A local average in the hard-core lattice gas on the edge-decorated honeycomb lattice

The infinite edge-decorated honeycomb lattice has sites A to E in each cell (x,y). The bonds are A–B, A–C, A–E(0,−1), B–D(−1,0), C–D, D–E and their translates, where a bare letter means cell 0. Each site holds n = 0 or 1 particles. The Boltzmann weight has a factor (1 − nᵢnⱼ) for each bond and 4^nᵢ for each site. Bound ⟨nᵢ⟩ on site C, averaged over the lattice's symmetries, in any periodic Gibbs state.

Bounds are rounded outwards (lower ones down, upper ones up), and the gaps between them come from the printed numbers.

Averaging over lattice symmetries keeps a state Gibbs. In a Gibbs state any finite set of free sites has Boltzmann probabilities given its boundary (the Dobrushin–Lanford–Ruelle equations), but the boundary's distribution is unknown. So any quantity's average lies between its least and greatest conditional mean, and terms that average to zero by symmetry may be added to it first. The tables give these conditional means, with one boundary state for each distinct row of means, and in each ⟨X⟩ is the wanted average. Boundary states that break an exclusion, or leave the free sites no allowed state, cannot occur and are left out.

Let site 0 = B be free, with the boundary 1 = A, 2 = D(−1,0). Take X = n₀.
boundary | odds 0:1 | X
00 | 1:4 | 4/5
01 | 1:0 | 0
X is least at 01, so ⟨X⟩ ≥ 0. X is greatest at 00, so ⟨X⟩ ≤ 4/5.

Let sites 0 = A and 1 = B be free, with the boundary 2 = C, 3 = E(0,−1), 4 = D(−1,0). Take X = n₁, Y = n₀, V = n₄ and W = (n₂ + n₃)/2. By symmetry ⟨Y⟩ = ⟨V⟩ and ⟨X⟩ = ⟨W⟩.
boundary | odds 00:01:10 | X | Y | V | W | X − (11/4)(Y − V) + (22/9)(X − W) | X − (3/4)(Y − V)
000 | 1:4:4 | 4/9 | 4/9 | 0 | 0 | 0.309 | 0.111
001 | 1:0:4 | 0 | 4/5 | 1 | 0 | 0.550 | 0.150
010 | 1:4:0 | 4/5 | 0 | 0 | 1/2 | 1.533 | 4/5
011 | 1:0:0 | 0 | 0 | 1 | 1/2 | 1.528 | 0.750
110 | 1:4:0 | 4/5 | 0 | 0 | 1 | 0.311 | 4/5
111 | 1:0:0 | 0 | 0 | 1 | 1 | 11/36 | 0.750
X − (11/4)(Y − V) + (22/9)(X − W) is least at 111, so ⟨X⟩ ≥ 11/36. X − (3/4)(Y − V) is greatest at 010 and 110, so ⟨X⟩ ≤ 4/5.

Let sites 0 = D(−1,0), 1 = A and 2 = B be free, with the boundary 3 = C(−1,0), 4 = E(−1,0), 5 = C, 6 = E(0,−1). Take X = n₂, Y = (n₃ + n₄ + n₅ + n₆)/4, V = (n₂n₃ + n₂n₄ + n₂n₅ + n₂n₆)/4 and W = (n₃n₄ + n₅n₆)/2. By symmetry ⟨X⟩ = ⟨Y⟩ and ⟨V⟩ = ⟨W⟩.
boundary | odds 000:001:010:100:110 | X | Y | V | W | X + (58/15)(X − Y) − (29/9)(V − W) | X + (17/10)(X − Y) − (17/12)(V − W)
0000 | 1:4:4:4:16 | 4/29 | 0 | 0 | 0 | 0.6713 | 0.372
0001 | 1:4:0:4:0 | 4/9 | 1/4 | 1/9 | 0 | 0.838 | 0.618
0011 | 1:4:0:4:0 | 4/9 | 1/2 | 2/9 | 1/2 | 1.125 | 803/1080
0101 | 1:4:0:0:0 | 4/5 | 1/2 | 2/5 | 0 | 151/225 | 0.743
0111 | 1:4:0:0:0 | 4/5 | 3/4 | 3/5 | 1/2 | 151/225 | 0.743
1111 | 1:4:0:0:0 | 4/5 | 1 | 4/5 | 1 | 151/225 | 0.743
X + (58/15)(X − Y) − (29/9)(V − W) is least at 0101, 0111 and 1111, so ⟨X⟩ ≥ 151/225. X + (17/10)(X − Y) − (17/12)(V − W) is greatest at 0011, so ⟨X⟩ ≤ 803/1080.

Using every such identity gives a linear program for the boundary states' probabilities. Each row below adds one set of free sites, which replaces any that it contains. Gaps are relative to |⟨nᵢ⟩|, which is 0.728 at the last row's midpoint.
region added | unknowns | ⟨nᵢ⟩ ≥ | ⟨nᵢ⟩ ≤ | gap | time
each single site | 7 | 0.000 | 0.800 | 110% | <0.01 s
A, B | 6 | 0.671 | 0.744 | 10% | <0.01 s
A, B, C | 6 | 0.671 | 0.732 | 8.4% | <0.01 s
D(−1,0), A, B | 13 | 0.671 | 0.732 | 8.4% | 0.01 s
E(0,−1), A, B, C | 11 | 0.671 | 0.732 | 8.4% | <0.01 s
C(−1,0), D(−1,0), A, B, C | 14 | 0.715 | 0.732 | 2.3% | 0.01 s
C(−1,0), D(−1,0), E(−1,0), A, B, C | 16 | 0.717 | 0.731 | 1.9% | 0.02 s
E(0,−1), C(−1,0), D(−1,0), E(−1,0), A, B, C | 7 | 0.717 | 0.731 | 1.9% | <0.01 s
E(1,−2), C(0,−1), D(0,−1), E(0,−1), A(1,−1), B(1,−1), A, B | 27 | 0.717 | 0.731 | 1.9% | 0.03 s
E(0,−1), E(1,−1), A, B, C, D, A(1,0), B(1,0), C(1,0) | 47 | 0.7266 | 0.7297 | 0.43% | 0.08 s

In row 10, the range is [0.1988, 0.7752] from one region and its own symmetries alone, [0.7238, 0.7300] with identities between single sites and [0.7266, 0.7297] with those between pairs. With the weight 4^(nᵢ) changed to w^(nᵢ), row 10 gives [0.4852, 0.4862] at w = 5/3, [0.5984, 0.6008] at w = 5/2, [0.8156, 0.8177] at w = 6 and [0.8916, 0.8925] at w = 10.